An exciton in a square quantum well

An electron and a hole with m_h/m_e = 1 lie between hard walls at z = 0 and 1.5. With p their relative momentum in the plane and r their distance, H = ½p² − 0.25∂²/∂z_e² − 0.25∂²/∂z_h² − 1/r, in effective atomic units. In the continuum, enclose E, the lowest level with L_z = 0 that is even about the midplane, measured from (2/9)π².

Bounds are rounded outwards (lower ones down, upper ones up), with the costs Δ rounded down, and θ and the lowest K up. Percentages come from the printed bounds, and the one after “at most” is rounded up.

With ρ the distance in the plane, 1/r ≤ 1/ρ gives the two-dimensional level n = 1/2, E ≥ −2.

Subband n is sin(nπz/1.5). The next six pairs of electron and hole subbands of even parity, (2, 2), (1, 3), (3, 1), (3, 3), (2, 4) and (4, 2), cost 3, 4, 4, 8, 9 and 9 times (2/9)π² more than the lowest, or at least Δ = 6.57, 8.77, 8.77, 17.5, 19.7 and 19.7. Hydrogen's ground state gives ⟨1/r⟩ ≤ √(2⟨K⟩) for the whole kinetic energy K. The ratio of that bound to K's excess over the threshold falls as K grows. So in the higher subbands it is greatest at their lowest K, about 8.78, where it's √17.56/6.57 ≤ θ = 0.64. So 0.36Δ is left after the attraction. Let V(ρ) be the elements of 1/r from the lowest subband, with V₁ the diagonal one. Keeping that subband alone, the planar well of depth V₁ bounds E from above. Completing a square with each higher subband's remaining cost gives the deeper well W = V₁ + ΣV²/(0.36Δ), which bounds it from below. The table shows three of the V. Its W sums five, unrounded, and charges the rest of the variance to the sixth Δ.
ρ | 1/ρ | V₁ | V to (2, 2) | V to (1, 3) | V to (3, 1) | variance of 1/r | W | 0.65/ρ + 0.429
0.06 | 16.7 | 5.35 | 2.1 | −1.1 | −1.1 | 18 | 9.66 | 11.3
0.09 | 11.1 | 4.56 | 1.6 | −0.86 | −0.86 | 8.7 | 6.83 | 7.65
0.1 | 10.0 | 4.36 | 1.5 | −0.80 | −0.80 | 7.1 | 6.26 | 6.93
0.2 | 5.00 | 3.09 | 0.81 | −0.44 | −0.44 | 1.5 | 3.55 | 3.68
0.3 | 3.33 | 2.42 | 0.49 | −0.27 | −0.27 | 0.47 | 2.58 | 2.60
0.5 | 2.00 | 1.68 | 0.22 | −0.12 | −0.12 | 0.084 | 1.71 | 1.73
0.7 | 1.43 | 1.28 | 0.11 | −0.064 | −0.064 | 0.022 | 1.29 | 1.36
1 | 1.00 | 0.942 | 0.050 | −0.029 | −0.029 | 0.0042 | 0.943 | 1.08
2 | 0.500 | 0.491 | 0.0081 | −0.0047 | −0.0047 | 1.1e-4 | 0.491 | 0.754
The last column is proved to exceed W, so E ≥ −0.429 − 0.65²/(2·0.5²) ≥ −1.274. The mean squared separation along z is 2.25·(1/6 − 1/π²) ≈ 0.147, so far out V₁ ≈ 1/ρ − 0.0735/ρ³.

Fine staircases put V₁'s level between −0.905 and −0.898, so E ≤ −0.898. All the V² add up to the variance of 1/r in the lowest subband, so W's sum can stop after a few terms, with the remainder charged to the next Δ:
terms | next Δ | lower | gap/binding | seconds
0 | 6.57 | −1.388 | 55% | 0.7
1 | 8.77 | −1.255 | 40% | 0.7
2 | 8.77 | −1.255 | 40% | 0.7
3 | 17.5 | −1.127 | 26% | 0.7
5 | 19.7 | −1.117 | 24% | 0.7
So one subband misses at most 25% of the binding energy, which is taken at the upper bound. The staircases' own error is 3.2% of the last gap.

The one-subband state has ⟨ρ⟩ ≈ 0.904 and ⟨V₁⟩ ≈ 1.42, and ⟨V²⟩/Δ is 0.17/6.57 ≈ 0.026 for (2, 2), 0.050/8.77 ≈ 0.0057 for (1, 3), 0.050/8.77 ≈ 0.0057 for (3, 1), 0.076/17.5 ≈ 0.0043 for (3, 3) and 0.019/19.7 ≈ 9.6e-4 for (2, 4) (uncertified).

Scaling the width, with each E measured from its own subband:
width | θ | lower | upper | gap/binding
0.45 | 0.2 | −1.3695 | −1.3504 | 1.4%
0.9 | 0.39 | −1.1527 | −1.0930 | 5.5%
1.2 | 0.52 | −1.096 | −0.982 | 12%
1.5 | 0.64 | −1.117 | −0.898 | 24%
1.8 | over 0.75 | not tried | – | –